A donor in a parabolic wire

The confinement has ω_x = 0.75 and ω_y = 0.75. In effective atomic units and without spin, H = ½p² + (9/32)x² + (9/32)y² − 1/r. Enclose E, the lowest level with L_z = m = 1 and even parity under z → −z, in the 3D continuum.

Bounds, including intermediate ones, are rounded outwards (lower ones down, upper ones up). Gaps and percentages come from the printed numbers.

Expanded, H = H₀ − 1/r with H₀ = ½p² + (9/32)ρ², where ρ² = x² + y². Its transverse frequency is 0.75. Its spectrum in the sector starts at E₀ = 2·0.75 = 1.5.

Dropping the harmonic terms leaves the Coulomb level n = 2, so E ≥ −1/8. The tangent (9/32)ρ² ≥ 0.6873 − 0.42/ρ² turns |m| = 1 into 0.4 and n into 1.4, so E ≥ 0.4321. Giving 0.18p² to the attraction puts its level n = 2 at −0.125/0.36. Then H₀ − 0.18p² starts at 1.5·√0.64 ≥ 1.2000. Together, E ≥ 0.8527. From above, the trial function r e^(−λr) with nℓ = 2p has ⟨H⟩ = 0.5λ² − 0.5λ + 1.6875/λ², and λ = 1.5 gives E ≤ 1.125.

To prove E ≥ ε, show that H − ε has no negative eigenvalue. For a share t of the kinetic energy, write H − ε = [t(p² + λ²)/2 − 1/r] + W. The bracket is diagonal in the Sturmians, which are Coulomb functions with the common exponent λ and ⟨1/r⟩ = 1. Its entries are tλn − 1, with n = radial nodes + ℓ + 1, so only the first few are negative. If W ≥ 0, then W ≥ WP(PWP)⁻¹PW for any projector P (Aronszajn), and with P on a few Sturmians that leaves a finite matrix. For one function φ, with w = ⟨s, Wφ⟩ on each Sturmian s, the determinant changes sign, so that one negative eigenvalue is lifted, if ⟨φ, Wφ⟩ + Σw²/(tλn − 1) < 0. Sturmians left out of a table have w = 0.

Take t = 0.243, λ = 1.8 and ε = 0.907. Then H₀ − 0.1215p² starts at 1.5·√0.757 ≥ 1.3050. That is at least ε + tλ²/2 = 1.30066, so W ≥ 0. For the single Sturmian φ with nℓ = 2p,
  Wφ = [2.7252/r − 2.527 + (9/32)ρ²]φ.
The table has each operator's element between s and φ at λ = 1. By scaling, w is their sum with the weights −2.527/1.8 ≈ −1.4039 and 0.28125/1.8³ ≈ 0.048225, plus 2.7252 for s = φ.
s (nℓ) | overlap | ρ² | w | tλn − 1 | w²/(tλn − 1)
2p | 2 | 12 | 0.4961 | −0.1252 | −1.966
3p | −1 | −18 | 0.5359 | 0.3122 | 0.9199
4p | 0 | 18√10/5 | 0.5490 | 0.7496 | 0.4021
4f | 0 | −8√15/5 | −0.2988 | 0.7496 | 0.1191
5p | 0 | −6√5/5 | −0.1294 | 1.187 | 0.01411
5f | 0 | 2√30/5 | 0.1057 | 1.187 | 0.009412
The last column and ⟨φ, Wφ⟩ = 0.4961 add up to −0.0053 < 0. That lifts the bracket's only negative entry, so E ≥ 0.907.

A mixture φ = Σ c·s does better, at t = 0.2, λ = 2 and ε = 0.934. Then H₀ − 0.1p² starts at 1.5·√0.8 ≥ 1.3416. That covers ε + tλ²/2 = 1.334. With ⟨X⟩ for ⟨s, Xφ⟩ at λ = 2,
  w = ⟨s, Wφ⟩ = 1.6·n·c − 2.934⟨1⟩ + 0.28125⟨ρ²⟩.
s (nℓ) | c | ⟨1⟩ | ⟨ρ²⟩ | w | tλn − 1 | w²/(tλn − 1)
2p | 15 | 17.5000 | 31.5524 | 5.5291 | −0.2 | −152.85
3p | −5 | −14.2094 | −54.6984 | 2.3065 | 0.2 | 26.600
4p | −1 | 1.95285 | 39.4715 | −1.0283 | 0.6 | 1.7623
4f | 1 | 2.0000 | −12.852 | −3.0826 | 0.6 | 15.837
5p | 0 | 1.06066 | −7.51381 | −5.2252 | 1 | 27.303
5f | 0 | −0.70711 | 2.5660 | 2.7963 | 1 | 7.8193
6p | 0 | 0 | −4.6363 | −1.3040 | 1.4 | 1.2146
6f | 0 | 0 | 3.7695 | 1.0602 | 1.4 | 0.80287
6h | 0 | 0 | −4.0089 | −1.1275 | 1.4 | 0.90804
7p | 0 | 0 | 1.87833 | 0.52828 | 1.8 | 0.155
7f | 0 | 0 | −1.55395 | −0.43705 | 1.8 | 0.106
7h | 0 | 0 | 1.1573 | 0.32549 | 1.8 | 0.0589
Here Σ cw = 69.35 and the last column sums to −70.28. Their total is negative, so E ≥ 0.934.

Now P takes all Sturmians with n ≤ N. The upper bound is Rayleigh–Ritz's in the same shells, with its own λ, and both are checked in interval arithmetic.
N | functions | λ | t | lower | upper | gap/binding | seconds, given λ
2 | 1 | 1.7 | 0.26 | 0.914 | 1.13 | 0.40 | 0.008
3 | 2 | 2.2 | 0.178 | 0.927 | 1.043 | 0.22 | 0.01
4 | 4 | 1.8 | 0.229 | 0.945 | 0.986 | 0.077 | 0.009
6 | 9 | 2 | 0.193 | 0.9594 | 0.9683 | 0.017 | 0.01
8 | 16 | 2 | 0.19 | 0.9631 | 0.96523 | 0.0040 | 0.009
11 | 30 | 2 | 0.19 | 0.96451 | 0.964748 | 4.4e-4 | 0.01
15 | 56 | 2.5 | 0.137 | 0.9646452 | 0.9646597 | 2.7e-5 | 0.02
21 | 110 | 2.5 | 0.137 | 0.96465429 | 0.96465456 | 5.0e-7 | 0.04
The binding energy obeys 0.53534544 ≤ E₀ − E ≤ 0.53534571, and relative gaps use its lower end. The earlier lower bounds fall short of the best upper one by 204% (free atom), 99.5% (tangent), 21% (shared kinetic energy), 11% (one-function projection) and 5.7% (mixture). For a host like GaAs (mass 0.067, permittivity 12.5) the energy unit is 11.7 meV, so this level lies about 6.26 meV below E₀.

Keeping only the lowest angular momenta, at N = 15 and the same λ, with t searched afresh:
max ℓ | its weight in ψ at N = 21 (uncertified) | lower | upper
1 | 0.9237 | 0.937 | 1.022
3 | 0.0674 | 0.9593 | 0.9742
5 | 0.0076 | 0.9634 | 0.9666
7 | 0.0011 | 0.96434 | 0.96506
9 | 1.6e-4 | 0.964573 | 0.964744

The best Ritz function's moments (uncertified), with the first trial's in brackets, are ⟨1/r⟩ ≈ 0.649 (0.750), ⟨ρ²⟩ ≈ 2.29 (2.67) and ⟨z²⟩ ≈ 1.52 (0.667).

Other levels, bounded the same way:
sector | level | lower | upper | level − E ≥ | ≤
m = 0, even in z | 1 | −0.18536 | −0.18535 | −1.15002 | −1.15000
m = 0, odd in z | 1 | 0.46809 | 0.46810 | −0.49657 | −0.49655
m = 1, odd in z | 1 | 1.27113 | 1.27114 | 0.30647 | 0.30649

Varying a factor on the confining frequencies:
factor | E₀ | binding at least | at most
0.3 | 0.45 | 0.33584 | 0.33585
0.7 | 1.05 | 0.46539 | 0.46540
1 | 1.5 | 0.53534 | 0.53535
1.4 | 2.1 | 0.61126 | 0.61127